Weighted cluster bounds for the extended Hubbard model of poly(2,5-pentalenylene oxide)

An infinite chain of C8H4O units is modelled by one π orbital on each of the sites A, B, C, D, E, F, G, L (carbon); M (two-coordinate oxygen). Each cell's bonds, with the far end's cell offset in brackets, are of four types:
  α: A–B, A–C, F–L, G–L, with t = 2.4
  β: B–D, C–E, D–F, E–G, with t = 2.4
  γ: D–E, with t = 2.2
  δ: L–M, M–A(1), with t = 1.8
Coordination numbers are 3 for A, D, E and L, and 2 for B, C, F, G and M.

  H = Σ_bonds [−t T_ij + V q_i q_j] + Σ_sites [(U/2) q_i² + ε q_i],

with T_ij = Σ_σ (c†_iσ c_jσ + h.c.) and q_i = n_i − Z_i. Here V = 4 and U = 10; ε = 0, Z = 1 on A, B, C, D, E, F, G and L; ε = −2, Z = 2 on M. Energies are in eV. There are n = 19/18 electrons per site, or 19/2 per cell (the neutral chain has 10 per cell, so it is doped), and e is the ground-state energy per site. How well do clusters of 2 to 7 sites bound e from below?

Bounds are rounded outwards (lower ones down, upper ones up), and levels are rounded down unless marked “about”. Unless stated otherwise, gaps and percentages come from the printed numbers.

Single bonds. Sharing each site's terms equally among its bonds writes H − μ Σ q_i, with μ = −2, as a sum of two-site operators h.
  α, 4 per cell (1 = A, 2 = B): h = −2.4 T_12 + 4 q_1 q_2 + (5/3) q_1² + 2.5 q_2² + (2/3) q_1 + q_2. With N = 0 to 4 electrons the lowest levels are 6.5, 1.25 − 0.05√2329 ≥ −1.1630, −4.7286, 0.4467 and 59/6.
  β, 4 per cell (1 = B, 2 = D): h = −2.4 T_12 + 4 q_1 q_2 + 2.5 q_1² + (5/3) q_2² + q_1 + (2/3) q_2. The levels are 6.5, 1.25 − 0.05√2329 ≥ −1.1630, −4.7286, 0.4467 and 59/6.
  γ, 1 per cell (1 = D, 2 = E): h = −2.2 T_12 + 4 q_1 q_2 + (5/3)(q_1² + q_2²) + (2/3)(q_1 + q_2). The levels are 6, −1.2, −4.7460, 2/15 and 26/3.
  δ, 2 per cell (1 = L, 2 = M): h = −1.8 T_12 + 4 q_1 q_2 + (5/3) q_1² + 2.5 q_2² + (2/3) q_1. The levels are 19, 8.75 − 0.05√1921 ≥ 6.5585, −1.3702, −1.4310 and 7/3.
A cell has ⟨Σ q_i⟩ = −0.5, so e ≥ [4 × (−4.7286) + 4 × (−4.7286) − 4.746 + 2 × (−1.431) + 2 × 0.5]/9 ≥ −4.9375.

Upper bounds come from trial states. Uncorrelated sites, filled at random so as to minimize just the on-site terms, have energy 169/576. A Hartree–Fock state (local spins up to 0.26, a net spin of 0.03 per site) gives e ≤ −1.3327. Matrix-product states of bond dimension 16, 40 and 100 give e ≤ −1.5045, −1.5693 and −1.5898. A gap is the distance from a lower bound to −1.5898, relative to the energy 169/576 + 1.5898 ≈ 1.8832 gained over the uncorrelated sites.

Anderson's clusters. Averaging a ground state over the lattice's symmetries keeps its energy and gives equivalent terms equal means. The equivalent sites are A ~ L, B ~ C ~ F ~ G and D ~ E. So if a cluster operator h has the same total coefficient, for each type of term, as one cell of H − μ Σ q_i, then 9e + 0.5μ = ⟨h⟩, which is at least the lowest level λ of h over all sectors of particle number and Sᶻ. Each bound has its own best μ, and a cluster's means refer to a mixture of the lowest states of h with the right density. Several clusters (I, II, …) may share h, and then their λ add. In equal sharing, each of them counts once for every symmetric copy that it has per cell. The table gives the lower bound on e when each total is shared equally, and when the shares are optimized. Sites are named by position, so B1 is site B of cell 1.
row | sites | shape | bonds | largest sector | equal weights | optimized | gap | seconds
(a) | A0 B0 D0; B0 D0 E0; F0 L0 M0 | path; path; path | 1α 1β; 1β 1γ; 1α 1δ | 9 | −3.2168 | −2.7465 | 61% | 0.2
(b) | A0 B0 D0; L0 M0 A1; B0 D0 E0 | path; path; path | 1α 1β; 2δ; 1β 1γ | 9 | −3.2871 | −2.7160 | 60% | 0.2
(c) | A0 B0 D0 E0; F0 G0 L0 M0; A0 B0 D0 F0 | path; star; path | 1α 1β 1γ; 2α 1δ; 1α 2β | 36 | −2.8830 | −2.4759 | 47% | 0.4
(d) | D0 F0 L0 M0; B0 D0 E0 F0; F0 G0 L0 M0 | path; star; star | 1α 1β 1δ; 2β 1γ; 2α 1δ | 36 | −2.5327 | −2.2158 | 33% | 0.3
(e) | D0 E0 F0 L0 M0; A0 B0 C0 D0 F0; F0 G0 L0 M0 A1 | path; path; tree | 1α 1β 1γ 1δ; 2α 2β; 2α 2δ | 100 | −2.6284 | −2.3545 | 41% | 1
(f) | D0 E0 F0 L0 M0; F0 G0 L0 M0 A1; A0 B0 D0 E0 F0 | path; tree; tree | 1α 1β 1γ 1δ; 2α 2δ; 1α 2β 1γ | 100 | −2.6923 | −2.1320 | 29% | 2
(g) | D0 E0 F0 G0 L0 M0; B0 D0 F0 L0 M0 A1 | 5-ring, one dangling site; path | 2α 2β 1γ 1δ; 1α 2β 2δ | 400 | −2.6258 | −1.9130 | 17% | 2
(h) | B0 D0 E0 F0 G0 L0 M0; D0 E0 F0 G0 L0 M0 A1 | 5-ring, two dangling sites; 5-ring, two dangling sites | 2α 3β 1γ 1δ; 2α 2β 1γ 2δ | 1225 | −2.0306 | −1.8060 | 11% | 5
With equal weights (e), (f) and (g) each lose to some smaller cluster. Optimized, (g) with 6 sites beats every equal-weight row.

Number the sites as listed, from 1. Row (b) has bonds α 12, β 23 in I, δ 12 23 in II and β 12, γ 23 in III. In its certificate, at μ = −0.89, h is the sum over rows of the coefficient times the average of the operators.
operators | equal share | mean at equal shares (uncertified) | optimized coefficient, rounded
T_ij on β bonds, total −9.6:
  I: T_23 | 1/2 | 0.61 | −7.67
  III: T_12 | 1/2 | 1.79 | −1.93
q_i² on A and L, total 10:
  I: q_1² | 2/3 | 0.48 | 8.4
  II: q_1², q_3² | 1/3 | 0.29 | 1.6
q_i² on B, C, F and G, total 20:
  I: q_2² | 1/2 | 0.50 | 19.58
  III: q_1² | 1/2 | 0.36 | 0.42
q_i² on D and E, total 10:
  I: q_3² | 1/3 | 0.08 | 1.44
  III: q_2² | 1/3 | 0.41 | 7.06
  III: q_3² | 1/3 | 0.08 | 1.5
q_i q_j on β bonds, total 16:
  I: q_2 q_3 | 1/2 | −0.05 | 12.49
  III: q_1 q_2 | 1/2 | −0.34 | 3.51
q_i on A and L, total 1.78:
  I: q_1 | 2/3 | 0.04 | −0.52
  II: q_1, q_3 | 1/3 | 0.21 | 2.3
q_i on B, C, F and G, total 3.56:
  I: q_2 | 1/2 | −0.06 | 3.36
  III: q_1 | 1/2 | −0.13 | 0.2
q_i on D and E, total 1.78:
  I: q_3 | 1/3 | 0.01 | 1.55
  III: q_2 | 1/3 | 0.12 | 0.34
  III: q_3 | 1/3 | 0.01 | −0.11
The terms that leave no choice add −9.6 T_12 + 16 q_1 q_2 on I; −3.6(T_12 + T_23)/2 + 5 q_2² + 8(q_1 q_2 + q_2 q_3)/2 − 1.11 q_2 on II; −2.2 T_23 + 4 q_2 q_3 on III.
With 0, 1, 2, … electrons the lowest levels are about 53.52, 3.56, −19.006, −19.006, −19.013, 6.52, 62.30 on I; 37.52, 13.03, −1.87, −2.019, −2.015, −0.57, 3.90 on II; 16.06, 0.99, −3.869, −3.866, −3.861, 1.22, 16.92 on III. The proved minima give e ≥ [−19.0129 − 2.0191 − 3.8690 + 0.89 × 0.5]/9 ≥ −2.7174. A separate certificate, not shown, has less rounded coefficients, and its own minima over all particle numbers give −2.7160. Equal weights let ⟨T_12⟩ in III exceed ⟨T_23⟩ in I by 1.18, and the optimum brings both to about 1.18.

Reweighting (b) gains 0.5711, or 34% of its gap at equal weights. By the unrounded bounds of separate runs, reweighting only q_i² gives 42% of that gain, only T_ij gives 37%, only q_i q_j gives 11% and only q_i gives 6%. Reweighting all but q_i² gives 42%, all but T_ij gives 78%, all but q_i q_j gives 96% and all but q_i gives 93%.

The gap 1.1262 of (b) splits among the terms of H by the difference of their uncertified means:
term | coefficient per site | mean in the bound | in the best trial state | part of the gap
T_ij on α bonds | −16/15 | 1.5063 | 1.0369 | 0.501
T_ij on β bonds | −16/15 | 1.1839 | 1.0811 | 0.110
T_ij on γ bonds | −11/45 | 1.4272 | 0.4794 | 0.232
T_ij on δ bonds | −0.4 | 1.0223 | 0.4662 | 0.222
q_i² on A and L | 10/9 | 0.3584 | 0.3231 | −0.039
q_i² on B, C, F and G | 20/9 | 0.4254 | 0.3292 | −0.214
q_i² on D and E | 10/9 | 0.3622 | 0.3462 | −0.018
q_i² on M | 5/9 | 0.3881 | 0.1272 | −0.145
q_i q_j on α bonds | 16/9 | −0.2729 | −0.1416 | 0.233
q_i q_j on β bonds | 16/9 | −0.2112 | −0.1527 | 0.104
q_i q_j on γ bonds | 4/9 | −0.2405 | −0.0783 | 0.072
q_i q_j on δ bonds | 8/9 | −0.1781 | −0.0481 | 0.116
q_i on M | −2/9 | −0.3398 | −0.1242 | −0.048

Result: −1.8060 ≤ e ≤ −1.5898 eV, a gap of 11%. The lower bound comes from row (h), by a separate certificate that is not shown. The best mean-field energy found, −1.3327, is too high by 0.2571 to 0.4733.